A gap by homotopy, when a simple bound is too crude: one Se–H σ bond and one lone pair of hydrogen selenide with its Se–H3 bond stretched to 1.65 Å

Hydrogen selenide (H₂Se, SMILES [SeH2]), with its Se–H3 bond stretched from 1.44 to 1.65 Å. It lies in the xy plane. We keep 4 electrons in 7 localized RHF/def2-SVP orbitals, and freeze the other 32. Filled in the mean field: 1 = σ(Se–H3), 2 = pz(Se). Empty: 3 = σ*(Se–H3), 4 = outer sd(Se) + sp(H3), 5 = outer dyz(Se), 6 = outer pz(Se), 7 = outer dxz(Se). Outer orbitals lie beyond the valence shells.
H = Σ h_pq E_pq + ½ Σ (pq|rs) (E_pq E_rs − δ_qr E_ps), where E_pq = a†_p↑ a_q↑ + a†_p↓ a_q↓. It is defined by these rounded integrals, in millihartree, with h_pq = h_qp and (pq|rs) = (qp|rs) = (rs|pq). Any others are small, and are set to zero.
h11 = −1771, h22 = −1434, h33 = −1260, h44 = −808, h55 = −806, h66 = −608, h77 = −746, h13 = −50, h14 = 134, h25 = 123, h26 = 177, h27 = 47, h34 = 14, h56 = 4, h57 = 3, h67 = 33
(11|11) = 536, (11|22) = 338, (11|33) = 479, (11|44) = 379, (11|55) = 395, (11|66) = 333, (11|77) = 336, (22|22) = 422, (22|33) = 334, (22|44) = 395, (22|55) = 403, (22|66) = 384, (22|77) = 414, (33|33) = 475, (33|44) = 360, (33|55) = 378, (33|66) = 327, (33|77) = 335, (44|44) = 398, (44|55) = 391, (44|66) = 364, (44|77) = 384, (55|55) = 434, (55|66) = 371, (55|77) = 394, (66|66) = 367, (66|77) = 375, (77|77) = 446
(12|12) = 19, (13|13) = 129, (14|14) = 41, (15|15) = 54, (16|16) = 11, (17|17) = 7, (23|23) = 17, (24|24) = 75, (25|25) = 67, (26|26) = 64, (27|27) = 71, (34|34) = 22, (35|35) = 33, (36|36) = 14, (37|37) = 8, (45|45) = 13, (46|46) = 18, (47|47) = 16, (56|56) = 18, (57|57) = 20, (67|67) = 16
(11|13) = −59, (11|14) = −78, (11|25) = −72, (11|26) = −48, (11|27) = −15, (11|34) = −26, (11|56) = −8, (11|57) = 1, (11|67) = −3, (22|13) = 62, (22|14) = −19, (22|25) = −4, (22|26) = −81, (22|27) = −18, (22|34) = 11, (22|56) = 7, (22|67) = −6, (33|13) = −65, (33|14) = −48, (33|25) = −41, (33|26) = −53, (33|27) = −12, (33|34) = −16, (33|56) = −7, (33|67) = −4, (44|13) = 40, (44|14) = −35, (44|25) = −19, (44|26) = −65, (44|27) = −15, (44|34) = 2, (44|56) = 4, (44|57) = 1, (44|67) = −5, (55|13) = 46, (55|14) = −34, (55|25) = −12, (55|26) = −74, (55|27) = −15, (55|34) = 5, (55|56) = 1, (55|67) = −6, (66|13) = 47, (66|14) = −22, (66|25) = −12, (66|26) = −73, (66|27) = −9, (66|34) = 4, (66|56) = 8, (66|57) = 1, (66|67) = −8, (77|13) = 66, (77|14) = −22, (77|25) = −3, (77|26) = −80, (77|27) = −19, (77|34) = 8, (77|56) = 7, (77|67) = −9
(12|15) = −26, (12|17) = −1, (12|23) = 16, (12|24) = 18, (12|35) = −11, (12|36) = −12, (12|37) = −2, (12|45) = −4, (12|46) = 4, (13|14) = −4, (13|25) = 11, (13|26) = −34, (13|27) = −4, (13|34) = 7, (13|56) = 22, (13|57) = 1, (13|67) = −3, (14|25) = 18, (14|26) = 12, (14|27) = 2, (14|34) = 14, (14|56) = −5, (14|57) = −1, (15|16) = −4, (15|17) = 1, (15|23) = −15, (15|24) = −32, (15|35) = 25, (15|36) = 20, (15|37) = 3, (15|45) = 1, (15|46) = −7, (15|47) = −1, (16|23) = −6, (16|24) = −1, (16|35) = 9, (16|36) = 3, (16|45) = −2, (16|46) = 5, (17|23) = −1, (17|24) = −1, (17|35) = 2, (17|37) = 7, (17|47) = 3, (23|24) = 15, (23|35) = −10, (23|36) = −9, (23|37) = −1, (23|45) = −4, (24|35) = −29, (24|36) = −13, (24|37) = −2, (24|45) = −1, (24|46) = 6, (25|26) = 2, (25|34) = 14, (25|56) = −9, (25|57) = −2, (25|67) = −1, (26|27) = −1, (26|56) = −6, (26|57) = −1, (26|67) = 5, (27|56) = −1, (27|57) = 1, (27|67) = −15, (34|56) = −3, (35|36) = 9, (35|37) = 1, (35|46) = −2, (36|37) = 1, (36|47) = −1, (37|46) = −1, (37|47) = 4, (45|46) = −2, (46|47) = −1, (56|57) = −1

The aim is a proved window on the lowest singlet level of one symmetry, starting from an operator below H whose levels can be written down. The exact low levels and their states were computed first, by diagonalization. No proof relies on them, but they were used to pose the problem, and help to choose the symmetry, where to start, which bounds to try or keep and when to stop. A ket such as |u2d0000⟩ is the normalized, spin-adapted configuration with those occupations n1, n2, …, where u and d are single electrons that raise and lower the running spin by ½ (Condon–Shortley phases, creators in orbital order). Numbers are shown rounded, so 0.00 need not be exactly zero, and bounds are rounded outwards. Any number whose inputs aren't all shown comes from unrounded values, and a list of the lowest or largest may stop within a tie.

Setting up
Every term of H conserves the parity of n1 + n3 + n4. E₁ ≤ E₂ ≤ … are the levels of H on the 104 singlet configurations of 4 electrons with n1 + n3 + n4 even.
Measure energies from ⟨2200000|H|2200000⟩ = 2h11 + 2h22 + (11|11) + (22|22) + 4(11|22) − 2(12|12) = −2·1771 − 2·1434 + 536 + 422 + 4·338 − 2·19 = −4138. The mean field of |2200000⟩, F_pq = h_pq + Σ_r n_r [(pq|rr) − ½(pr|rq)], has F11 = −578, F22 = −355, F33 = 220, F44 = 624, F55 = 669, F66 = 751, F77 = 676, F34 = −27 and F67 = 16, with the rest at most 4 in size.
The lowest diagonal energies:
  |2200000⟩ at 0
  ⟨u2d0000|H|u2d0000⟩ = F33 − F11 − (11|33) + 2(13|13) = 220 + 578 − 479 + 2·129 = 577 (σ → σ*)
  ⟨2020000|H|2020000⟩ = 2F33 − 2F22 + (22|22) + (33|33) − 4(22|33) + 2(23|23) = 2·220 + 2·355 + 422 + 475 − 4·334 + 2·17 = 745 (pz(Se)² → σ*²)
  ⟨2u00d00|H|2u00d00⟩ = F55 − F22 − (22|55) + 2(25|25) = 669 + 355 − 403 + 2·67 = 755 (pz(Se) → outer dyz(Se))
  |2u0000d⟩ at 759

A trial state for E₁
Let ψ be the normalized lowest state in a trial space of selected configurations, with the mean μ (an upper bound), the residual r = (H − μ)ψ and the variance σ² = |r|². Select |2200000⟩. Then μ = 0.0 and σ² = 55900. Adding a configuration f, with residual r and Δ = H_ff − μ, should lower μ by the second-order gain √(Δ²/4 + r²) − Δ/2 ≈ r²/Δ. Each addition cancels its share of σ², but brings new residuals.
Candidates to add:
  |2002000⟩: r = 75, Δ = 1348, gain 4.2, share 10%
  |2000200⟩ (pz(Se)² → outer dyz(Se)²): r = 67, Δ = 1426, gain 3.1, share 8%
  |2000020⟩: r = 64, Δ = 1593, gain 2.6, share 7%
  |2000002⟩ (pz(Se)² → outer dxz(Se)²): r = 71, Δ = 1416, gain 3.6, share 9%
  |uud00d0⟩: r = 48.5, Δ = 1337.5, gain 1.8, share 4%
  |uu0dd00⟩: r = −86.6, Δ = 1706.5, gain 4.4, share 13%
  |0220000⟩ (σ² → σ*²): r = 129, Δ = 949, gain 17, share 30%
Add all but |2000020⟩ and |uud00d0⟩, the best five of these for μ. Then μ = −31.28 and σ² = 14700. If the first level is E and the second is at least β > μ, then ⟨(H − E)(H − β)⟩ ≥ 0 gives Temple's bound E ≥ μ − σ²/(β − μ), whose last term is the loss.

Dropping every square
For any occupations ν, put ρ_pp = n_p − ν_p and, for p < q, ρ_pq = E_pq + E_qp. With a and b running over these pairs, H = c + Σ u_a ρ_a + W, where W = ½ Σ (a|b) ρ_a ρ_b and u_pq = h_pq + Σ_r [ν_r (pq|rr) − ½(pr|rq)]. Any part of W with a positive definite matrix is a sum of squares and can be dropped, as in Onsager's argument.
Take ν from |2200000⟩, so that u_pq = F_pq + ½ Σ_r (ν_r − 1)(pr|rq):
  u11 = −578 + ½(536 + 19 − 129 − 41 − 54 − 11 − 7) = −421.5
  u22 = −355 + ½(19 + 422 − 17 − 75 − 67 − 64 − 71) = −281.5
  u33 = 220 + ½(129 + 17 − 475 − 22 − 33 − 14 − 8) = 17
  u44 = 624 + ½(41 + 75 − 22 − 398 − 13 − 18 − 16) = 448.5
  u55 = 669 + ½(54 + 67 − 33 − 13 − 434 − 18 − 20) = 470.5
  u66 = 751 + ½(11 + 64 − 14 − 18 − 18 − 367 − 16) = 572
  u77 = 676 + ½(7 + 71 − 8 − 16 − 20 − 16 − 446) = 462
  u14 = 0 + ½(−78 + 18 − 7 + 35 − 1 − 5 − 3) = −20.5
  u13 = −14.5, u26 = 9.5, u27 = −1, u34 = −16.5, u56 = −5, u57 = 4, u67 = 24.5
There W has the mean ½ Σ (pq|pq)⟨ρ_pq²⟩ = 129 + 41 + 54 + 11 + 7 + 17 + 75 + 67 + 64 + 71 = 536, so c = −536. The rounded matrix (a|b) is positive definite, by an exact check, once 1 is added to each (pq|pq) with p < q. As ρ_pq² ≤ 4, this shows that W ≥ −½·1·4·21 = −42. That leaves the one-electron operator 828 + Σ u_pq E_pq. Rotating the orbitals within each symmetry to diagonalize u turns its diagonal into −422.5, −281.6, 16.9, 449.6, 472.0, 577.5 and 455.2. The lowest fillings in this sector:
  2200000, one singlet: 828 − 2·422.5 − 2·281.6 = −580.2
  1210000, one singlet: −580.2 + 422.5 + 16.9 = −140.8
  2020000, one singlet: −580.2 + 2·281.6 + 2·16.9 = 16.8
  2100001, one singlet: −580.2 + 281.6 + 455.2 = 156.6
  2100100, one singlet: −580.2 + 281.6 + 472.0 = 173.4
  2100010, one singlet: −580.2 + 281.6 + 577.5 = 278.9
  1201000, one singlet: −580.2 + 422.5 + 449.6 = 291.9
So E₁ ≥ −581, E₂ ≥ −141, E₅ ≥ 173 and E₆ ≥ 278. With β = −141, which isn't above μ, there's no bound yet.

Putting the squares back gradually
Call that one-electron operator B. As V = H − B ≥ 0, every level of H(s) = B + sV rises with s. So start from a level of B that is high enough, and raise s, so that the level below rises towards it. A lower bound on that level there holds for all larger s, which leaves one level fewer to follow (Goerisch's and Plum's homotopy).
The eigenvalues θ₁ ≤ θ₂ ≤ … of H in a trial space of selected configurations (Ritz values) bound the levels from above. Their unit vectors φ_k, with the largest coefficient positive, have residuals r_k = (H − θ_k)φ_k outside that space. Lehmann's bound is Temple's for m states at once. If level m + 1 is at least β > θ_m, then levels 1 to m are at least the eigenvalues, in order, of the matrix L_kl = θ_k δ_kl − r_k·r_l/√((β − θ_k)(β − θ_l)). For every s, select the 76 configurations with at most three electrons moved from |2200000⟩. Each bound is L's top eigenvalue. At each stage, scan all the remaining s up to 1, in steps of 0.02, and take the one with the highest bound plus 15s, which favours long steps. The rows show that s, up to two others near it and the one nearest the estimate. The homotopy was run from each of B's levels 3 to 8, in each of two trial spaces. The run below was picked, among those of at most four stages that raise s at least twice, for a wide gap at a low cost. A run with more stages reached β = 215 (computed).
At s = 0, θ₅ = 173 belongs to 0.95|2u00d00⟩ + 0.31|2u0000d⟩ + …, in which ⟨V⟩ = 584. So it should reach β = 278 near s = 105/584 = 0.18. From the scan:
  s = 0.06: θ₅ = 208.3, L55 = 208.3 − 0.197/69.7 = 208.3, level 5 ≥ 208
  s = 0.14: θ₅ = 254.3, L55 = 254.3 − 0.851/23.7 = 254.3, level 5 ≥ 254
  s = 0.18: θ₅ = 277.2, L55 = 277.191 − 1.28/0.809 = 275.6, level 5 ≥ 275
Take s = 0.18, so E₅ ≥ 275.
At s = 0.18, θ₄ = 264 belongs to 0.91|2u0000d⟩ − 0.36|2u00d00⟩ + …, in which ⟨V⟩ = 587. So it should reach β = 275 near s = 0.18 + 11/587 = 0.20. From the scan:
  s = 0.18: θ₄ = 263.5, L44 = 263.5 − 0.641/11.5 = 263.4, level 4 ≥ 263
  s = 0.2: θ₄ = 275.2, too far
Take s = 0.18, so E₄ ≥ 263.
At s = 0.18, θ₃ = 146 belongs to 1.00|2020000⟩ + 0.07|20ud000⟩ + …, in which ⟨V⟩ = 713. So it should reach β = 263 near s = 0.18 + 117/713 = 0.34. From the scan:
  s = 0.2: θ₃ = 159.9, L33 = 159.9 − 159/103 = 158.4, level 3 ≥ 158
  s = 0.28: θ₃ = 216.7, L33 = 216.74 − 305/46.3 = 210.2, level 3 ≥ 210
  s = 0.32: θ₃ = 245.1, L33 = 245.1 − 392/17.9 = 223.2, level 3 ≥ 223
  s = 0.34: θ₃ = 259.2, L33 = 259.194 − 438.4/3.806 = 144.0, the other entries lift the top eigenvalue to 144.1, level 3 ≥ 144
Take s = 0.32, so E₃ ≥ 223.
At s = 0.32, θ₂ = 85 belongs to 0.99|u2d0000⟩ + 0.05|2u000d0⟩ + …, in which ⟨V⟩ = 690. So it should reach β = 223 near s = 0.32 + 138/690 = 0.52. From the scan:
  s = 0.38: θ₂ = 125.8, L22 = 125.8 − 21.3/97.2 = 125.6, level 2 ≥ 125
  s = 0.46: θ₂ = 180.3, L22 = 180.3 − 36.6/42.7 = 179.4, level 2 ≥ 179
  s = 0.5: θ₂ = 207.3, L22 = 207.3 − 46.8/15.7 = 204.3, level 2 ≥ 204
  s = 0.52: θ₂ = 220.7, L22 = 220.738 − 52.66/2.262 = 197.5, level 2 ≥ 197
Take s = 0.5, so E₂ ≥ 204.

Closing the window on E₁
With β = 204, E₁ ≥ −31.28 − 14700/235 = −94. From here, aim for a window of at most 5 on E₁.

Improving the trial state for E₁
The largest |r| are 61 on |2000020⟩, 46 on |0200200⟩ and 41 on |uud0d00⟩. Totals above each cut:
  above 20: eight configurations, gain 8.3, share 86%
  above 10: 15 configurations, gain 9.1, share 95%
  above 5: 22 configurations, gain 9.3, share 99%
  above 2: 35 configurations, gain 9.4, share 99.8%
This step's goal is to bring the window on E₁ below 4.6. Of the cuts on |r| that were tried (50, 30, 20, 10 and 5), take the highest that meets the goal. Add all above 10, and then any whose new residuals are above it, which takes the trial space from six to 24 configurations. Then μ = −40.10 and σ² = 508. So E₁ ≥ −40.099 − 507.8/244.1 = −42.18.

Result
So E₁ lies in [−42.18, −40.09], a window of 2.09. Diagonalization gives E₁ = −40.390 and E₂ = 533 (computed).

A second case: the valence electrons of hydrogen selenide with its H2–Se–H3 angle at 135°

Hydrogen selenide (H₂Se, SMILES [SeH2]), with its H2–Se–H3 angle set to 135°. Bond lengths in Å: Se–H2, Se–H3 1.44. We keep 8 electrons in 6 delocalized RHF/def2-SVP orbitals, named by their main parts, and freeze the other 28. Filled in the mean field: 1 = σ(Se–H2) + σ(Se–H3) + sp(Se), 2 = σ(Se–H2) − σ(Se–H3), 3 = σ(Se–H2) + σ(Se–H3) − sp(Se), 4 = p(Se). Empty: 5 = σ*(Se–H2) + σ*(Se–H3), 6 = σ*(Se–H2) − σ*(Se–H3).
Now H has these integrals:
h11 = −3570, h22 = −3149, h33 = −2919, h44 = −2903, h55 = −2598, h66 = −2451, h13 = 45, h15 = −274, h26 = −247, h35 = −82
(11|11) = 458, (11|22) = 425, (11|33) = 397, (11|44) = 407, (11|55) = 404, (11|66) = 410, (22|22) = 446, (22|33) = 356, (22|44) = 351, (22|55) = 411, (22|66) = 418, (33|33) = 413, (33|44) = 366, (33|55) = 341, (33|66) = 371, (44|44) = 421, (44|55) = 341, (44|66) = 353, (55|55) = 422, (55|66) = 396, (66|66) = 426
(12|12) = 128, (13|13) = 74, (14|14) = 74, (15|15) = 62, (16|16) = 45, (23|23) = 41, (24|24) = 16, (25|25) = 83, (26|26) = 77, (34|34) = 28, (35|35) = 34, (36|36) = 54, (45|45) = 22, (46|46) = 15, (56|56) = 103
(11|13) = 6, (11|15) = 52, (11|26) = 40, (11|35) = 13, (22|13) = 34, (22|15) = 3, (22|26) = −9, (22|35) = −22, (33|13) = −44, (33|15) = 25, (33|26) = 39, (33|35) = 22, (44|13) = −24, (44|15) = 57, (44|26) = 53, (44|35) = 20, (55|13) = 48, (55|15) = 18, (55|26) = −28, (55|35) = −15, (66|15) = −2, (66|26) = −2, (66|35) = −22
(12|16) = 16, (12|23) = 49, (12|25) = −70, (12|36) = −65, (12|56) = 92, (13|15) = 5, (13|26) = −44, (13|35) = −14, (14|34) = −23, (14|45) = 32, (15|26) = 43, (15|35) = 34, (16|23) = −21, (16|25) = 27, (16|36) = −6, (16|56) = −20, (23|25) = −42, (23|36) = −20, (23|56) = 55, (24|46) = 13, (25|36) = 52, (25|56) = −81, (26|35) = 37, (34|45) = −2, (36|56) = −55

The aim is a proved window on the lowest singlet level of one symmetry, starting from an operator below H whose levels can be written down. Again the exact levels and states were used to pose the problem, and help to choose the symmetry, where to start, which bounds to try or keep and when to stop.

Setting up
Every term of H conserves the parity of n4 and of n2 + n6. E₁ ≤ E₂ ≤ … are the levels of H on the 37 singlet configurations of 8 electrons with n4 even and n2 + n6 even.
Measure energies from ⟨222200|H|222200⟩ = −14858. The mean field of |222200⟩ has F11 = −930, F22 = −624, F33 = −411, F44 = −352, F55 = 195 and F66 = 462, with the rest at most 1 in size.
The lowest diagonal energies:
  |222200⟩ at 0
  ⟨22u2d0|H|22u2d0⟩ = F55 − F33 − (33|55) + 2(35|35) = 195 + 411 − 341 + 2·34 = 333
  ⟨222020|H|222020⟩ = 2F55 − 2F44 + (44|44) + (55|55) − 4(44|55) + 2(45|45) = 2·195 + 2·352 + 421 + 422 − 4·341 + 2·22 = 617
  |220220⟩ at 751

A trial state for E₁
Select |222200⟩. Then μ = 0.0 and σ² = 40100.
Candidates to add:
  |220220⟩: r = 34, Δ = 751, gain 1.5, share 3%
  |220202⟩: r = 54, Δ = 1209, gain 2.4, share 7%
  |2ud2ud⟩: r = −89, Δ = 1171, gain 6.7, share 20%
  |202220⟩: r = 83, Δ = 1028, gain 6.7, share 17%
  |202202⟩: r = 77, Δ = 1526, gain 3.9, share 15%
  |u2d220⟩: r = −48, Δ = 1230, gain 1.9, share 6%
  |ud22ud⟩: r = −70, Δ = 1753.5, gain 2.8, share 12%
  |022220⟩: r = 62, Δ = 1638, gain 2.3, share 10%
Add all but |220220⟩ and |022220⟩, the best six of these for μ. Then μ = −26.4 and σ² = 9510. Choosing by gain gives μ = −26.2, σ² = 7590.

Dropping every square
Take ν from |222200⟩, so that u_pq = F_pq + ½ Σ_r (ν_r − 1)(pr|rq):
  u11 = −930 + ½(458 + 128 + 74 + 74 − 62 − 45) = −616.5
  u22 = −624 + ½(128 + 446 + 41 + 16 − 83 − 77) = −388.5
  u33 = −411 + ½(74 + 41 + 413 + 28 − 34 − 54) = −177
  u44 = −352 + ½(74 + 16 + 28 + 421 − 22 − 15) = −101
  u55 = 195 + ½(62 + 83 + 34 + 22 − 422 − 103) = 33
  u66 = 462 + ½(45 + 77 + 54 + 15 − 103 − 426) = 293
  u26 = −1 + ½(16 − 9 − 20 + 13 + 81 + 2) = 40.5
  u35 = 1 + ½(5 − 42 + 22 − 2 + 15 + 55) = 27.5
  u13 = −19, u15 = 1
There W has the mean ½ Σ (pq|pq)⟨ρ_pq²⟩ = 62 + 45 + 83 + 77 + 34 + 54 + 22 + 15 = 392, so c = −392. The rounded matrix (a|b) is positive definite, by an exact check, once 3 is added to each (pq|pq) with p < q. As ρ_pq² ≤ 4, this shows that W ≥ −½·3·4·15 = −90. That leaves the one-electron operator 2084 + Σ u_pq E_pq. Rotating the orbitals within each symmetry to diagonalize u turns its diagonal into −617.3, −390.9, −179.7, −101.0, 36.5 and 295.4. The lowest fillings in this sector:
  222200, one singlet: 2084 − 2·617.33 − 2·390.9 − 2·179.7 − 2·101.0 = −493.9
  221210, one singlet: −493.9 + 179.72 + 36.54 = −277.6
  222020, one singlet: −493.9 + 2·101.0 + 2·36.54 = −218.8
  220220, one singlet: −493.9 + 2·179.7 + 2·36.54 = −61.4
  122210, one singlet: −493.886 + 617.33 + 36.545 = 159.99
  212201, one singlet: −493.9 + 390.9 + 295.4 = 192.4
  222002, one singlet: −493.9 + 2·101.0 + 2·295.4 = 298.9
So E₁ ≥ −494, E₂ ≥ −278, E₅ ≥ 159 and E₆ ≥ 192. With β = −278, which isn't above μ, there's no bound yet.

Putting the squares back gradually
For every s, select the 29 configurations with at most three electrons moved from |222200⟩. The homotopy was run from each of B's levels 3 to 8, in each of two trial spaces. The run below was picked, among those of at most four stages that raise s at least twice, for a wide gap at a low cost. A run with more stages reached β = 118 (computed).
At s = 0, θ₅ = 160 belongs to 0.99|u222d0⟩ + 0.13|u2d220⟩ + …, in which ⟨V⟩ = 710. So it should reach β = 192 near s = 32/710 = 0.05. From the scan:
  s = 0: θ₅ = 160.0, L55 = 159.99 − 0.497/32.0 = 159.97, level 5 ≥ 159
  s = 0.02: θ₅ = 174.1, L55 = 174.1 − 0.150/17.9 = 174.1, level 5 ≥ 174
  s = 0.04: θ₅ = 188.1, L55 = 188.145 − 0.0954/3.855 = 188.1, level 5 ≥ 188
Take s = 0.04, so E₅ ≥ 188.
At s = 0.04, θ₄ = −29 belongs to 0.98|220220⟩ + 0.16|22u2d0⟩ + …, in which ⟨V⟩ = 816. So it should reach β = 188 near s = 0.04 + 217/816 = 0.31. From the scan:
  s = 0.16: θ₄ = 67.7, L44 = 67.683 − 172.6/120.3 = 66.25, level 4 ≥ 66
  s = 0.2: θ₄ = 99.0, L44 = 99.0 − 292/89.0 = 95.7, level 4 ≥ 95
  s = 0.28: θ₄ = 160.4, L44 = 160.4 − 606/27.6 = 138.4, level 4 ≥ 138
  s = 0.3: θ₄ = 175.4, L44 = 175.44 − 698/12.56 = 119.9, level 4 ≥ 119
Take s = 0.28, so E₄ ≥ 138.
At s = 0.28, θ₃ = 15 belongs to 1.00|222020⟩ − 0.05|222002⟩ + …, in which ⟨V⟩ = 810. So it should reach β = 138 near s = 0.28 + 123/810 = 0.43. From the scan:
  s = 0.28: θ₃ = 14.9, L33 = 14.9 − 725/123 = 9.0, level 3 ≥ 9
  s = 0.32: θ₃ = 47.2, L33 = 47.2 − 937/90.8 = 36.9, level 3 ≥ 36
  s = 0.38: θ₃ = 95.0, L33 = 95.0 − 1280/43.0 = 65.2, level 3 ≥ 65
  s = 0.44: θ₃ = 142.2, too far
Take s = 0.38, so E₃ ≥ 65.
At s = 0.38, θ₂ = −46 belongs to 0.99|22u2d0⟩ + 0.09|222200⟩ + …, in which ⟨V⟩ = 579. So it should reach β = 65 near s = 0.38 + 111/579 = 0.57. From the scan:
  s = 0.52: θ₂ = 34.0, L22 = 33.96 − 54.2/31.0 = 32.2, level 2 ≥ 32
  s = 0.56: θ₂ = 56.3, L22 = 56.265 − 83.4/8.735 = 46.7, level 2 ≥ 46
  s = 0.58: θ₂ = 67.3, too far
  s = 0.6: θ₂ = 78.4, too far
Take s = 0.56, so E₂ ≥ 46.

Closing the window on E₁
With β = 46, E₁ ≥ −26.4 − 9510/72.4 = −158. From here, aim for a window of at most 5 on E₁.

Improving the trial state for E₁
The largest |r| are 61 on |022220⟩, 42 on |022202⟩ and 38 on |220220⟩. Totals above each cut:
  above 30: three configurations, gain 4.9, share 73%
  above 20: five configurations, gain 6.0, share 83%
  above 10: 12 configurations, gain 6.8, share 98%
  above 5: 17 configurations, gain 7.0, share 99.4%
This step's goal is to bring the window on E₁ below 4.6. Of the cuts on |r| that were tried (50, 30, 20 and 10), take the highest that meets the goal. Add all above 10, which takes the trial space from seven to 19 configurations. Then μ = −32.93 and σ² = 267. So E₁ ≥ −32.93 − 266.7/78.93 = −36.31.

Result
So E₁ lies in [−36.31, −32.93], a window of 3.38. Diagonalization gives E₁ = −33.234 and E₂ = 289 (computed).